Weighted clusters for the spin-1/2 XXZ model on a planar tiling (3.4.3.4; 3.4.8.4; 4.8.4.8), J = (0.5, 1, 0.8), Δ = −0.25

Spins 1/2 sit on an infinite planar tiling with the polygons (3.4.3.4; 3.4.8.4; 4.8.4.8) around its vertices. Its 2D cell has ten sites (A1, A2, B1 to B4, C1 to C4), and B3(0,−1) is B3 shifted by (0,−1) cells. Each cell's 20 bonds form three symmetry classes:
class 1, J₁ = 0.5: A1–B1, A1–B2, A1–B3(0,−1), A1–B4(0,−1), A2–B1, A2–B2(1,0), A2–B3, A2–B4(1,0) (making a connected net)
class 2, J₂ = 1: B1–C1, B1–C3, B2–C3, B2–C4, B3–C1, B3–C2, B4–C2, B4–C4 (making octagons)
class 3, J₃ = 0.8: C1–C2, C1–C3, C2–C4, C3–C4 (making squares)
H = Σ J (SˣᵢSˣⱼ + SʸᵢSʸⱼ + Δ SᶻᵢSᶻⱼ) counts each bond once, with Δ = −0.25 and ħ = 1. Bound the ground-state energy per site, e.

Bounds are rounded outwards (lower ones down, upper ones up), and a tiny safety margin can shift even round values. Gaps and percentages come from the printed numbers.

Let t₁, t₂, t₃ be the means of ⟨SˣSˣ + SʸSʸ⟩ over each class and z₁, z₂, z₃ those of ⟨SᶻSᶻ⟩ over each class. Then e = 0.4 t₁ + 0.8 t₂ + 0.32 t₃ − 0.1 z₁ − 0.2 z₂ − 0.08 z₃. One bond splits by its total Sᶻ, with levels −0.21875, 0.28125, −0.03125 in class 1; −0.4375, 0.5625, −0.0625 in class 2; −0.35, 0.45, −0.05 in class 3. Term by term, e ≥ −(4/5) × 0.21875 − (4/5) × 0.4375 − (2/5) × 0.35 = −0.6650.

Any state bounds e from above. These repeat a unit along the given cell vectors, perhaps with commuting or disjoint gates on top, so that interval arithmetic can evaluate them on the infinite lattice.
optimized unit | repeated by | e ≤
ten unentangled spins | (1,0) (0,1) | −0.2424
ten spins with 20 commuting gates exp(−iθSᶻSᶻ), one a bond, in local axes | (1,0) (0,1) | −0.2570
one 12-site and one 8-site cluster | (1,1) (1,−1) | −0.2594
one 10-site cluster joined by two 4-site gates | (1,0) (0,1) | −0.2622

For Anderson's cluster bound, spread one cell's total couplings, 4 for t₁, 8 for t₂, 3.2 for t₃, −1 for z₁, −2 for z₂ and −0.8 for z₃, over the matching terms in a cluster, to make an operator W. Averaged over its symmetry copies, ⟨W⟩ = 10e in the ground state, so e ≥ λ/10 for its lowest eigenvalue λ. The weights can be tuned, and other terms added with weights that cancel over equivalent places, since neither changes that average. These are six of 50 clusters tried with tuned weights, each the best trade-off of bound and simplicity in its size range, except IV, picked as a weaker contrast:
I, B1 with its four neighbours: B1, C1, C3, A1, A2
II, a class-2 bond with its five neighbours and one further site: B1, C1, C3, C2, B3, A2, A1, B2
III, C1 with its four neighbours and five further sites: C1, B1, B3, A2, C2, C3, B2, B4, A1, A1(0,1)
IV, C1 with its four neighbours and five further sites: C1, C2, C3, C4, B1, B3, B2, B4, A1, A1(0,1)
V, a class-3 square with its four neighbours and four further sites: C1, C2, C4, C3, B1, B2, B3, B4, A1, A2, A1(0,1), A2(−1,0)
VI, C1 with its four neighbours and nine further sites: C1, C2, C3, C4, B1, B3, A2, B2, B4, A2(−1,0), A1, A1(0,1), B2(1,0), B4(1,0)

The table has certified lower bounds on e, with the number of free weights in brackets. The gap is from a row's best bound to the best trial state's energy, relative to that energy's magnitude, 0.2622.
cluster | sites | bonds by class | equal weights | tuned weights | added pair terms | added four-site terms | gap | seconds
I | 5 | 2+2+1 | −0.2785 | none free | none free | none free | 6.2% | <0.1
II | 8 | 4+5+2 | −0.3032 | −0.2742 (16) | −0.2727 (32) | not run | 4.0% | 0.3
III | 10 | 6+6+2 | −0.3111 | −0.2727 (8) | −0.2717 (24) | not run | 3.6% | 0.6
IV | 10 | 4+8+4 | −0.2814 | −0.2787 (2) | −0.2759 (8) | not run | 5.2% | 0.5
V | 12 | 8+8+4 | −0.2713 | none free | none free | not run | 3.5% | 0.2
VI | 14 | 10+8+4 | −0.2723 | −0.2699 (16) | −0.2693 (54) | not run | 2.7% | 14
On VI, tuned weights close 24% of the gap from −0.2723 and added pair terms 5.9%. The 8 sites of II beat the 10 of IV by 0.0032.

Number the sites of V from 1 to 12. Equal weights put 0.5 for t₁ on 5–9, 5–10, 6–9, 6–12, 7–10, 7–11, 8–11, 8–12; 1 for t₂ on 1–5, 1–7, 2–7, 2–8, 3–6, 3–8, 4–5, 4–6; 0.8 for t₃ on 1–2, 1–4, 2–3, 3–4; −0.125 for z₁ on 5–9, 5–10, 6–9, 6–12, 7–10, 7–11, 8–11, 8–12; −0.25 for z₂ on 1–5, 1–7, 2–7, 2–8, 3–6, 3–8, 4–5, 4–6; −0.2 for z₃ on 1–2, 1–4, 2–3, 3–4. For total Sᶻ = 0, 1, 2, 3, 4, W's lowest levels are −2.7125, −2.6815, −2.5774, −2.3448, −1.9839, and no other sector goes below the least of them. Interval Cholesky factorization proves W ≥ −2.7125, so e ≥ −0.2713.

The best lower bound is the table's entry for VI with added pair terms, whose certificate isn't printed. So −0.2693 ≤ e ≤ −0.2622, which is 0.0198 to 0.0269 below the unentangled state's −0.2424. Diagonalizing 10 sites with periods (1,0) (0,1) gives an uncertified −0.2702, which the lower bound rules out for the infinite lattice.
uncertified mean | optimum of cluster VI | best trial state | difference × coefficient in e
t₁ | −0.2616 | −0.2457 | 0.0064
t₂ | −0.2841 | −0.2805 | 0.0029
t₃ | 0.1445 | 0.1442 | −0.0001
z₁ | −0.0288 | −0.0220 | −0.0007
z₂ | −0.0866 | −0.0817 | −0.0010
z₃ | 0.0480 | 0.0524 | −0.0004
The last column adds up to 0.0071, which is cluster VI's gap.

Reusing cluster V, without added terms, at other values of Δ gives these bounds, beside some of its uncertified means:
Δ | e ≥ | z₁ | z₂ | z₃
−0.85 | −0.3231 | 0.25 | 0.25 | 0.25
−0.65 | −0.2638 | −0.02 | 0.08 | 0.18
−0.45 | −0.2592 | −0.03 | −0.07 | 0.05
−0.05 | −0.2860 | −0.03 | −0.10 | 0.04
0.15 | −0.3026 | −0.04 | −0.10 | 0.03
0.55 | −0.3399 | −0.04 | −0.11 | 0.02
Used as a trial state at another Δ, the original ground state has energy e + (0.4 z₁ + 0.8 z₂ + 0.32 z₃)(Δ + 0.25), which can't be below that row's bound. Since e ≤ −0.2622, Δ = 0.55 gives 0.4 z₁ + 0.8 z₂ + 0.32 z₃ ≥ (−0.3399 + 0.2622)/0.8 ≥ −0.098 and Δ = −0.45 gives 0.4 z₁ + 0.8 z₂ + 0.32 z₃ ≤ (−0.2592 + 0.2622)/(−0.2) ≤ −0.015.